A ground-state bootstrap for a spin-½ chain with XXZ, ZXX and X terms

Each site n ∈ ℤ has a spin ½, with Pauli matrices Xₙ, Yₙ, Zₙ, and

H = Σₙ [XₙXₙ₊₁Zₙ₊₂ + ZₙXₙ₊₁Xₙ₊₂ − 1.5 Xₙ].

Without a trial state, bound ⟨XₙXₙ₊₂⟩ and the energy per site, e, in every translation-invariant ground state.

Bounds are rounded outwards (lower ones down, upper ones up). Widths and percentages come from the printed bounds.

A ground state is stationary and no local operator A can lower its energy, so ⟨[H, A]⟩ = 0 and ⟨A†[H, A]⟩ ≥ 0. Here

[H, Xₙ] = 2i(Xₙ₋₂Xₙ₋₁Yₙ + YₙXₙ₊₁Xₙ₊₂),
[H, Yₙ] = 2i(−1.5Zₙ − Xₙ₋₂Xₙ₋₁Xₙ + Zₙ₋₂Xₙ₋₁Zₙ + Xₙ₋₁ZₙZₙ₊₁ + Zₙ₋₁ZₙXₙ₊₁ − XₙXₙ₊₁Xₙ₊₂ + ZₙXₙ₊₁Zₙ₊₂),
[H, Zₙ] = 2i(1.5Yₙ − Zₙ₋₂Xₙ₋₁Yₙ − Xₙ₋₁YₙZₙ₊₁ − Zₙ₋₁YₙXₙ₊₁ − YₙXₙ₊₁Zₙ₊₂).

A semidefinite program over locally translation-invariant density matrices on four spins gives only ⟨XₙXₙ₊₂⟩ ≥ −1. Each line adds one equation, or the real part of one inequality, rescaled and with its strings translated to the origin. It was picked for its gain and brevity, from up to 12 violated ones tried at that step. Its value at the previous optimum and the program's new bound follow. Any last steps that gained almost nothing are left out.
- A = Z₁Y₂ + iZ₁Z₂: ⟨6X₁ − 3X₁X₂ + 2X₁Z₂ + 2Z₁X₃ − 3X₁X₂Z₃ − 5Z₁X₂X₃ + 2Z₁X₂X₃X₄⟩ ≥ 3 (was 0.00), and now ⟨XₙXₙ₊₂⟩ ≥ −0.895.
- A = Y₁Z₂ + iZ₁Z₂: ⟨6X₁ − 3X₁X₂ + 2Z₁X₂ + 2X₁Z₃ − 5X₁X₂Z₃ − 3Z₁X₂X₃ + 2X₁X₂X₃Z₄⟩ ≥ 3 (was 2.64), and now ⟨XₙXₙ₊₂⟩ ≥ −0.890.

Starting afresh from ⟨XₙXₙ₊₂⟩ ≤ 1:
- A = X₁Y₂: ⟨3X₁Z₂ − 2Z₁Z₂ + 2X₁X₃ − 2Z₁Z₃ + 2X₁X₂X₃X₄ − 2X₁X₂Y₃Y₄ − 2X₁Z₂X₃Z₄⟩ = 0 (was 4.00), and still ⟨XₙXₙ₊₂⟩ ≤ 1.
- A = 2X₂ − X₁Z₂: ⟨3X₁ + 6X₁Z₂ − 4Z₁Z₂ − 4X₁X₃ − 4Z₁Z₃ − 14X₁X₂Z₃ − 10Z₁X₂X₃ − 4X₁X₂X₃X₄ − 4X₁X₂Y₃Y₄ − 4X₁Z₂X₃Z₄⟩ ≥ 0 (was −16.00), and now ⟨XₙXₙ₊₂⟩ ≤ 0.799.
- A = X₁X₂ + Y₁Y₂ + Z₁Z₂: ⟨3X₁X₂Z₃ − 2X₁Z₂X₃ + 3Z₁X₂X₃ − X₁X₂Z₄ − Z₁X₂X₄ − X₁X₃Z₄ − Z₁X₃X₄⟩ ≤ 0 (was 0.33), and now ⟨XₙXₙ₊₂⟩ ≤ 0.795.

Starting afresh from e ≤ 2.277:
- A = Z₁Y₂ + 2iZ₁Z₂: ⟨15X₁ − 6X₁X₂ + 4X₁Z₂ + 4Z₁X₃ − 9X₁X₂Z₃ − 11Z₁X₂X₃ + 4Z₁X₂X₃X₄⟩ ≥ 6 (was −31.96), and now e ≤ 0.294.
- A = X₁Y₂ + 2iX₁Z₂: ⟨15X₁ + 8X₁Z₂ + 8Z₁X₂ + 8X₁Z₃ − 32X₁X₂Z₃ − 12Z₁X₂X₃ + 8X₁X₂Z₃X₄⟩ ≥ 12 (was −11.52), and now e ≤ 0.060.
- A = Y₁Z₂ + iZ₁Z₂: ⟨6X₁ − 3X₁X₂ + 2Z₁X₂ + 2X₁Z₃ − 5X₁X₂Z₃ − 3Z₁X₂X₃ + 2X₁X₂X₃Z₄⟩ ≥ 3 (was −0.14), and now e ≤ −0.004.

The state may be averaged over complex conjugation and over the Pauli strings that commute with H, which settles many equations. With the remaining ones that fit the window (for single strings A within it), and the inequalities of all A on k adjacent spins, the bounds are as follows. Widths are those of e, relative to the estimate |e| ≈ 2.16155 from the trial state below.

spins | k | equations | ⟨XₙXₙ₊₂⟩ | e | width / |e| | time
3 | 1 | 1 | −0.959 to 0.971 | −2.501 to 0.459 | 137% | 0.06 s
4 | 2 | 5 | −0.398 to 0.770 | −2.277 to −0.494 | 82% | 0.2 s
5 | 3 | 22 | 0.168 to 0.728 | −2.1758 to −1.438 | 34% | 2 s
6 | 3 | 94 | 0.412 to 0.701 | −2.166 to −1.737 | 20% | 34 s

A matrix-product state of bond dimension 32 has ⟨XₙXₙ₊₂⟩ = 0.6944 and proves e ≤ −2.16155. On five spins:

conditions | ⟨XₙXₙ₊₂⟩
equations only | −1 to 0.754
equations, k = 1 | −0.735 to 0.743
equations, k = 2 | −0.263 to 0.729
equations, k = 3 | 0.168 to 0.728
e ≤ −2.16155 only | 0.578 to 0.754
equations, k = 3, e ≤ −2.16155 | 0.647 to 0.700

The interval from commutators, of width 0.560, is 3.2 times wider than the one from the trial energy, of width 0.176. On five spins positivity alone gives e ≥ −2.1770, and commutators raise that to −2.1758, closing about 8% of its gap to −2.16155. Without a trial state, the best bounds are 0.412 ≤ ⟨XₙXₙ₊₂⟩ ≤ 0.701 and −2.166 ≤ e ≤ −1.737. They come from the first table's row for six spins. The programs' certificates are not printed.